Li₄H¹²⁺ as a regular pentagon: a lower bound from the local energy, built term by term

An electron moves around these fixed nuclei, with positions (x, y, z) in bohr:
  1: charge 1 at (0.527, 0, 0)
  2: charge 3 at (0.233, 0.405, 0)
  3: charge 3 at (−0.242, 0.25, 0)
  4: charge 3 at (−0.242, −0.25, 0)
  5: charge 3 at (0.233, −0.405, 0)
E is the ground-state energy. In atomic units, without the constant repulsion between the nuclei, H = −∇²/2 + V, where V is the sum over the nuclei of −(charge)/(distance from the nucleus). Write Δ for ∇².
A variational calculation with many Gaussians gives E ≈ −23.44 (computed). The task is to prove a lower bound without a basis set.

Terms that are alike share a coefficient, and are written as sums:
  Σ is over all the nuclei
  Σ_A is over nucleus 1
  Σ_B is over nuclei 2 and 5
  Σ_C is over nuclei 3 and 4
  Σ_K is over the pairs (1, 2) and (1, 5), 0.50 apart
  Σ_L is over the pairs (2, 3) and (5, 4), 0.50 apart
  Σ_M is over the pair (3, 4), 0.50 apart
Inside a sum, a is the electron's distance from the first nucleus and b from the second. So |∇a| = 1 and Δa = 2/a, and c = ∇a·∇b is the cosine of the angle between the directions to the two nuclei. Also r² = x² + y² + z².

The local energy of φ = exp(−S) is
  W = Hφ/φ = V + ΔS/2 − |∇S|²/2.
For any state ψ, integration by parts gives ⟨ψ|H − W|ψ⟩ = ∫|∇ψ − ψ∇φ/φ|²/2 ≥ 0, so E ≥ inf W (Barta's inequality). Here S must be finite inside the region. It may have cusps, but no kink across a surface, which would add a delta function to W. W is concave in the coefficients of S, so optimizing them is a convex problem with one constraint for each configuration, and only a few constraints are active. Adding a multiple of f to S changes W at the rate Δf/2 − ∇S·∇f. It can raise the best bound by at most its coefficient times the sum of these rates, weighted by the active constraints' Lagrange multipliers. Limits are for ε → 0⁺. Where W diverges, the constraint is that its leading coefficient is not negative, and the rates are those of that coefficient. The rates use the printed coefficients. Multipliers and optimized values are only computed. The multipliers add up to 1, apart from those where W diverges, and negligible ones are left out. “Proved” means that W ≥ the bound was verified for all configurations by interval arithmetic on boxes, with 1/r as a coordinate far away, and with each pole bounded through its coefficient. Proved bounds are rounded down, and the gaps and their percentages come from the bounds and E as printed.

Start with S = α Σ_A(a) + β Σ_B(a) + γ Σ_C(a), a product of orbitals on all the nuclei. W's poles at the nuclei must not be negative, so α ≥ 1, β ≥ 3 and γ ≥ 3. But far away all the ∇a are parallel, so |∇S|² tends to at least 169, and the best bound is only −169/2. S needs each cusp only near its own nucleus.

Each new term comes from a scan of simple ones, with additive constants sized from the variational calculation. Every candidate in turn is added, with all the coefficients roughly optimized, and one is picked by how close its bound comes to the computed E, with a penalty for a long formula. The other candidates shown are sampled afterwards, favouring those that gain, but leaving out any that beat it or nearly tie. Pairs of the candidates shown are tried too, though some may be skipped. A pair is kept only if it looks clearly better than those tried that include the term picked and have no tiny coefficient. The search also tries dropping a term that it added earlier, or changing any additive constant in it. These tries are reported only when they are adopted.

Round 1. About 290 candidates are tried for a term δf, including these:
  f = x/(0.1 + r²)², Δf = 24r²x/(0.1 + r²)⁴ − 20x/(0.1 + r²)³.
  f = Σ_K(b/(0.3 + a)), Δf = Σ_K(2/(b(0.3 + a)) − 2b/(a(0.3 + a)²) − 2c/(0.3 + a)² + 2b/(0.3 + a)³).
  f = 1/(0.3 + r²), Δf = 8r²/(0.3 + r²)³ − 6/(0.3 + r²)².
  f = x/(0.3 + r²)², Δf = 24r²x/(0.3 + r²)⁴ − 20x/(0.3 + r²)³.
  f = Σ_K(1/(0.3 + ab)), Δf = Σ_K(−2a/(b(0.3 + ab)²) − 2b/(a(0.3 + ab)²) − 2c/(0.3 + ab)² + 2a²/(0.3 + ab)³ + 2b²/(0.3 + ab)³ + 4abc/(0.3 + ab)³).
  f = Σ_M((a − b)⁴), Δf = Σ_M(8(a − b)³/a − 8(a − b)³/b + 24(1 − c)(a − b)²).
  f = ln(0.2 Σ_A(exp(−3a)) + Σ_B(exp(−3a)) + Σ_C(exp(−3a))).
With all the coefficients optimized again:
  f | best δ | bound
  x/(0.1 + r²)² | no gain (meaning under about 1% of what is left to gain)
  Σ_K(b/(0.3 + a)) | −0.33 | −60.2
  1/(0.3 + r²) | no gain
  x/(0.3 + r²)² | no gain
  Σ_K(1/(0.3 + ab)) | −0.96 | −52.3
  Σ_M((a − b)⁴) | −3.9 | −54.5
  ln(0.2 Σ_A(exp(−3a)) + Σ_B(exp(−3a)) + Σ_C(exp(−3a))) | −1.4 | −24.2
Keep ln(0.2 Σ_A(exp(−3a)) + Σ_B(exp(−3a)) + Σ_C(exp(−3a))), so that S = α Σ_A(a) + β Σ_B(a) + γ Σ_C(a) + δ ln(0.2 Σ_A(exp(−3a)) + Σ_B(exp(−3a)) + Σ_C(exp(−3a))).
With δ = −1.4, γ = 0.5, β = 0.2 and α = 0.12, E ≥ −24.21 is proved, which leaves a gap of 0.77 to the computed E.
At the optimum, the active constraints are:
  (1) (0.07, 0, 0.18), 0.44 from nuclei 3 and 4: multiplier 0.55
  (2) (−0.28, 0.39, 0), 0.15 from nucleus 3: multiplier 0.44
  (3) (0.31, 0.48, 0), 0.11 from nucleus 2: multiplier 0.01

Round 2. About 260 candidates are tried for a term ηf, including these:
  f = Σ_L(ln(0.1 + ab)), Δf = Σ_L(2a/(b(0.1 + ab)) + 2b/(a(0.1 + ab)) + 2c/(0.1 + ab) − a²/(0.1 + ab)² − b²/(0.1 + ab)² − 2abc/(0.1 + ab)²).
  f = √(0.3 + r²), Δf = 3/√(0.3 + r²) − r²/((0.3 + r²)√(0.3 + r²)).
  f = 1/Σ(a), for which, with m for the sum, ∇m = Σ((1)∇a), Δm = Σ(2/a) and Δf = 2|∇m|²/m³ − Δm/m².
  f = Σ_K(1/(0.1 + ab)), Δf = Σ_K(−2a/(b(0.1 + ab)²) − 2b/(a(0.1 + ab)²) − 2c/(0.1 + ab)² + 2a²/(0.1 + ab)³ + 2b²/(0.1 + ab)³ + 4abc/(0.1 + ab)³).
  f = Σ_K(1/(0.3 + ab)).
  f = √(0.03 + r²), Δf = 3/√(0.03 + r²) − r²/((0.03 + r²)√(0.03 + r²)).
One more from the sample is left out, because its weighted sum of rates is unreliable.
With all the coefficients optimized again:
  f | rates at (1), (2), (3) | weighted sum | best η | bound
  Σ_L(ln(0.1 + ab)) | 2.8, −6.6, 0.93 | −1.4 | −0.087 | −24.11
  √(0.3 + r²) | 1.65, −1.46, −2.23 | 0.24 | 1.9 | −23.98
  1/Σ(a) | −0.930, 1.37, 1.37 | 0.11 | no gain
  Σ_K(1/(0.1 + ab)) | −5.4, 23, −0.19 | 7.1 | no gain
  Σ_K(1/(0.3 + ab)) | −7.52, 11.7, −6.10 | 0.95 | no gain
  √(0.03 + r²) | 2.8, −2.5, −3.3 | 0.41 | 0.091 | −24.19
Keep √(0.3 + r²), so that S = α Σ_A(a) + β Σ_B(a) + γ Σ_C(a) + δ ln(0.2 Σ_A(exp(−3a)) + Σ_B(exp(−3a)) + Σ_C(exp(−3a))) + η√(0.3 + r²).
With η = 2, δ = −1.8, γ = −0.29, β = −0.25 and α = −0.11, E ≥ −24 is proved, which leaves a gap of 0.56.
At the optimum, the active constraints are:
  (1) (−0.17, 0.44, 0), 0.20 from nucleus 3: multiplier 0.64
  (2) (−0.1, 0, 0.18), 0.34 from nuclei 3 and 4: multiplier 0.24
  (3) (0.31, 0, 0), 0.22 from nucleus 1: multiplier 0.12

Round 3. About 260 candidates are tried for a term ζf, including these:
  f = ln(Σ_A(exp(−1.5a)) + Σ_B(exp(−1.5a)) + 10 Σ_C(exp(−1.5a))).
  f = Σ_L(1/(a² + b²)), Δf = Σ_L(−12/(a² + b²)² + 8a²/(a² + b²)³ + 8b²/(a² + b²)³ + 16abc/(a² + b²)³).
  f = ln(0.03 Σ_A(exp(−4a)) + Σ_B(exp(−4a)) + Σ_C(exp(−4a))).
  f = ln(2 Σ_A(exp(−4a)) + Σ_B(exp(−4a)) + Σ_C(exp(−4a))).
  f = Σ_B(1/(0.03 + a²)), Δf = Σ_B(8a²/(0.03 + a²)³ − 6/(0.03 + a²)²).
With all the coefficients optimized again:
  f | rates at (1), (2), (3) | weighted sum | best ζ | bound
  ln(Σ_A(exp(−1.5a)) + Σ_B(exp(−1.5a)) + 10 Σ_C(exp(−1.5a))) | 0.074, −1.5, −0.19 | −0.34 | −0.77 | −23.74
  Σ_L(1/(a² + b²)) | −3.7, 16, 19 | 3.8 | no gain
  ln(0.03 Σ_A(exp(−4a)) + Σ_B(exp(−4a)) + Σ_C(exp(−4a))) | 0.43, 0.57, 1.1 | 0.54 | 0.32 | −23.88
  ln(2 Σ_A(exp(−4a)) + Σ_B(exp(−4a)) + Σ_C(exp(−4a))) | 1.43, 1.21, −11.6 | −0.19 | −0.14 | −23.95
  Σ_B(1/(0.03 + a²)) | 46, 27, 36 | 40 | 0.0031 | −23.87
Keep ln(Σ_A(exp(−1.5a)) + Σ_B(exp(−1.5a)) + 10 Σ_C(exp(−1.5a))), so that S = α Σ_A(a) + β Σ_B(a) + γ Σ_C(a) + δ ln(0.2 Σ_A(exp(−3a)) + Σ_B(exp(−3a)) + Σ_C(exp(−3a))) + η√(0.3 + r²) + ζ ln(Σ_A(exp(−1.5a)) + Σ_B(exp(−1.5a)) + 10 Σ_C(exp(−1.5a))).
With ζ = −0.8, η = 2, δ = −1.56, γ = −0.554, β = −0.3 and α = −0.03, E ≥ −23.75 is proved, which leaves a gap of 0.31.
At the optimum, the active constraints are:
  (1) (−0.133, 0.454, 0.001), 0.23 from nucleus 3: multiplier 0.33
  (2) (0.24, 0, 0.23), 0.37 from nucleus 1: multiplier 0.29
  (3) (−0.26, 0, 0.1), 0.27 from nuclei 3 and 4: multiplier 0.28
  (4) (0.31, 0.52, 0), 0.14 from nucleus 2: multiplier 0.1

Round 4. About 250 candidates are tried for a term κf, including these:
  f = Σ_B(ln(0.03 + a²)), Δf = Σ_B(6/(0.03 + a²) − 4a²/(0.03 + a²)²).
  f = ln(Σ_A(exp(−6a)) + 2 Σ_B(exp(−6a)) + Σ_C(exp(−6a))).
  f = Σ_L(a/(0.1 + b)), Δf = Σ_L(2/(a(0.1 + b)) − 2a/(b(0.1 + b)²) − 2c/(0.1 + b)² + 2a/(0.1 + b)³).
  f = Σ_M(ab/(a + b)), Δf = Σ_M(2a/(b(a + b)) + 2b/(a(a + b)) + 2c/(a + b) − 2a(2 + c)/(a + b)² − 2b(2 + c)/(a + b)² + 4ab(1 + c)/(a + b)³).
With all the coefficients optimized again:
  f | rates at (1), (2), (3), (4) | weighted sum | best κ | bound
  Σ_B(ln(0.03 + a²)) | −3.1, 0.020, −3.5, 6.2 | −1.4 | −0.011 | −23.729
  ln(Σ_A(exp(−6a)) + 2 Σ_B(exp(−6a)) + Σ_C(exp(−6a))) | 4.9, 6.9, 0.87, −8.3 | 3.0 | 0.040 | −23.662
  Σ_L(a/(0.1 + b)) | 15, 4.4, −12, 2.4 | 3.1 | 0.0040 | −23.726
  Σ_M(ab/(a + b)) | 0.15, −0.57, −0.11, −1.9 | −0.34 | −0.33 | −23.670
Keep ln(Σ_A(exp(−6a)) + 2 Σ_B(exp(−6a)) + Σ_C(exp(−6a))), so that S = α Σ_A(a) + β Σ_B(a) + γ Σ_C(a) + δ ln(0.2 Σ_A(exp(−3a)) + Σ_B(exp(−3a)) + Σ_C(exp(−3a))) + η√(0.3 + r²) + ζ ln(Σ_A(exp(−1.5a)) + Σ_B(exp(−1.5a)) + 10 Σ_C(exp(−1.5a))) + κ ln(Σ_A(exp(−6a)) + 2 Σ_B(exp(−6a)) + Σ_C(exp(−6a))).
With κ = 0.04, ζ = −0.7, η = 2, δ = −1.68, γ = −0.547, β = −0.317 and α = −0.006, E ≥ −23.67 is proved, which leaves a gap of 0.23.
At the optimum, the active constraints are:
  (1) (−0.02, 0.33, 0.15), 0.28 from nucleus 3: multiplier 0.51
  (2) (−0.41, 0.13, 0), 0.21 from nucleus 3: multiplier 0.24
  (3) (0.38, 0, 0.2), 0.25 from nucleus 1: multiplier 0.18
  (4) (0.26, 0.53, 0), 0.13 from nucleus 2: multiplier 0.07

Round 5. About 230 candidates are tried for a term νf, including these:
  f = Σ_L(ln(0.1 + (a − b)²)), Δf = Σ_L(4(a − b)/(a(0.1 + (a − b)²)) − 4(a − b)/(b(0.1 + (a − b)²)) + 4(1 − c)/(0.1 + (a − b)²) + 8(a − b)²(c − 1)/(0.1 + (a − b)²)²).
  f = Σ_L(ln(0.1 + ab)).
  f = ln(Σ_A(exp(−4a)) + Σ_B(exp(−4a)) + 0.1 Σ_C(exp(−4a))).
  f = ln(Σ(1/(0.2 + a²))), for which, with m for the sum, ∇m = Σ((−2a/(0.2 + a²)²)∇a), Δm = Σ(8a²/(0.2 + a²)³ − 6/(0.2 + a²)²) and Δf = Δm/m − |∇m|²/m².
  f = Σ_K(ab/(a + b)), Δf = Σ_K(2a/(b(a + b)) + 2b/(a(a + b)) + 2c/(a + b) − 2a(2 + c)/(a + b)² − 2b(2 + c)/(a + b)² + 4ab(1 + c)/(a + b)³).
  f = ln(Σ(1/(0.5 + a)²)), for which, with m for the sum, ∇m = Σ((−2/(0.5 + a)³)∇a), Δm = Σ(6/(0.5 + a)⁴ − 4/(a(0.5 + a)³)) and Δf = Δm/m − |∇m|²/m².
With all the coefficients optimized again:
  f | rates at (1), (2), (3), (4) | weighted sum | best ν | bound
  Σ_L(ln(0.1 + (a − b)²)) | 32, −19, −8.5, −13 | 9.3 | 0.0027 | −23.646
  Σ_L(ln(0.1 + ab)) | −0.040, −2.5, −5.5, −5.1 | −2.0 | −0.032 | −23.624
  ln(Σ_A(exp(−4a)) + Σ_B(exp(−4a)) + 0.1 Σ_C(exp(−4a))) | −4.4, 6.9, −3.8, −6.6 | −1.7 | −0.067 | −23.613
  ln(Σ(1/(0.2 + a²))) | −1.5, −0.00043, −0.75, 0.45 | −0.87 | −0.095 | −23.600
  Σ_K(ab/(a + b)) | 0.90, −2.6, 1.9, −0.27 | 0.16 | 0.16 | −23.652
  ln(Σ(1/(0.5 + a)²)) | 0.11, 1.7, −0.000026, 0.54 | 0.50 | 0.095 | −23.627
Keep ln(Σ(1/(0.2 + a²))), so that S = α Σ_A(a) + β Σ_B(a) + γ Σ_C(a) + δ ln(0.2 Σ_A(exp(−3a)) + Σ_B(exp(−3a)) + Σ_C(exp(−3a))) + η√(0.3 + r²) + ζ ln(Σ_A(exp(−1.5a)) + Σ_B(exp(−1.5a)) + 10 Σ_C(exp(−1.5a))) + κ ln(Σ_A(exp(−6a)) + 2 Σ_B(exp(−6a)) + Σ_C(exp(−6a))) + ν ln(Σ(1/(0.2 + a²))).
With ν = −0.1, κ = 0.05, ζ = −0.53, η = 2.2, δ = −1.72, γ = −0.55, β = −0.373 and α = −0.045, E ≥ −23.606 is proved, which leaves a gap of 0.17.
At the optimum, the active constraints are:
  (1) (−0.03, 0.32, 0.21), 0.31 from nucleus 3: multiplier 0.512
  (2) (0.31, 0, 0.35), 0.41 from nucleus 1: multiplier 0.23
  (3) (−0.33, 0.13, 0), 0.15 from nucleus 3: multiplier 0.17
  (4) (−0.22, 0.41, 0), 0.16 from nucleus 3: multiplier 0.04
  (5) (0.38, 0, 0), 0.15 from nucleus 1: multiplier 0.04
  (6) (0.236, 0.424, 0), 0.019 from nucleus 2: multiplier 0.008

Round 6. About 220 candidates are tried for a term τf, including these:
  f = ln(0.03 + r²), Δf = 6/(0.03 + r²) − 4r²/(0.03 + r²)².
  f = Σ_B(1/(0.3 + a²)), Δf = Σ_B(8a²/(0.3 + a²)³ − 6/(0.3 + a²)²).
  f = ln(0.3 + r²), Δf = 6/(0.3 + r²) − 4r²/(0.3 + r²)².
  f = Σ_K((a − b)²/(a + b)²), Δf = Σ_K(4(a − b)/(a(a + b)²) − 4(a − b)/(b(a + b)²) + 4(1 − c)/(a + b)² − 4(a − b)²/(a(a + b)³) − 4(a − b)²/(b(a + b)³) + 12(1 + c)(a − b)²/(a + b)⁴).
With all the coefficients optimized again:
  f | rates at (1), (2), (3), (4), (5), (6) | weighted sum | best τ | bound
  ln(0.03 + r²) | −5.9, −10, −3.6, −11, −2.7, −13 | −6.6 | −0.0028 | −23.584
  Σ_B(1/(0.3 + a²)) | −1.6, 10, 9.8, 4.8, −6.5, −23 | 2.9 | 0.015 | −23.577
  ln(0.3 + r²) | −0.078, −3.2, 1.1, −3.6, 1.2, −4.9 | −0.72 | −0.067 | −23.570
  Σ_K((a − b)²/(a + b)²) | 0.33, 1.9, 0.39, −0.42, −22, −280 | −2.5 | −0.0062 | −23.596
Keep ln(0.3 + r²), so that S = α Σ_A(a) + β Σ_B(a) + γ Σ_C(a) + δ ln(0.2 Σ_A(exp(−3a)) + Σ_B(exp(−3a)) + Σ_C(exp(−3a))) + η√(0.3 + r²) + ζ ln(Σ_A(exp(−1.5a)) + Σ_B(exp(−1.5a)) + 10 Σ_C(exp(−1.5a))) + κ ln(Σ_A(exp(−6a)) + 2 Σ_B(exp(−6a)) + Σ_C(exp(−6a))) + ν ln(Σ(1/(0.2 + a²))) + τ ln(0.3 + r²).
With τ = −0.07, ν = −0.1, κ = 0.05, ζ = −0.56, η = 2.3, δ = −1.702, γ = −0.535, β = −0.339 and α = −0.045, E ≥ −23.576 is proved, which leaves a gap of 0.14.

In all, S = −0.045 Σ_A(a) − 0.339 Σ_B(a) − 0.535 Σ_C(a) − 1.702 ln(0.2 Σ_A(exp(−3a)) + Σ_B(exp(−3a)) + Σ_C(exp(−3a))) + 2.3√(0.3 + r²) − 0.56 ln(Σ_A(exp(−1.5a)) + Σ_B(exp(−1.5a)) + 10 Σ_C(exp(−1.5a))) + 0.05 ln(Σ_A(exp(−6a)) + 2 Σ_B(exp(−6a)) + Σ_C(exp(−6a))) − 0.1 ln(Σ(1/(0.2 + a²))) − 0.07 ln(0.3 + r²)
gives E ≥ −23.576. The gap is 0.58% of the binding energy, −E.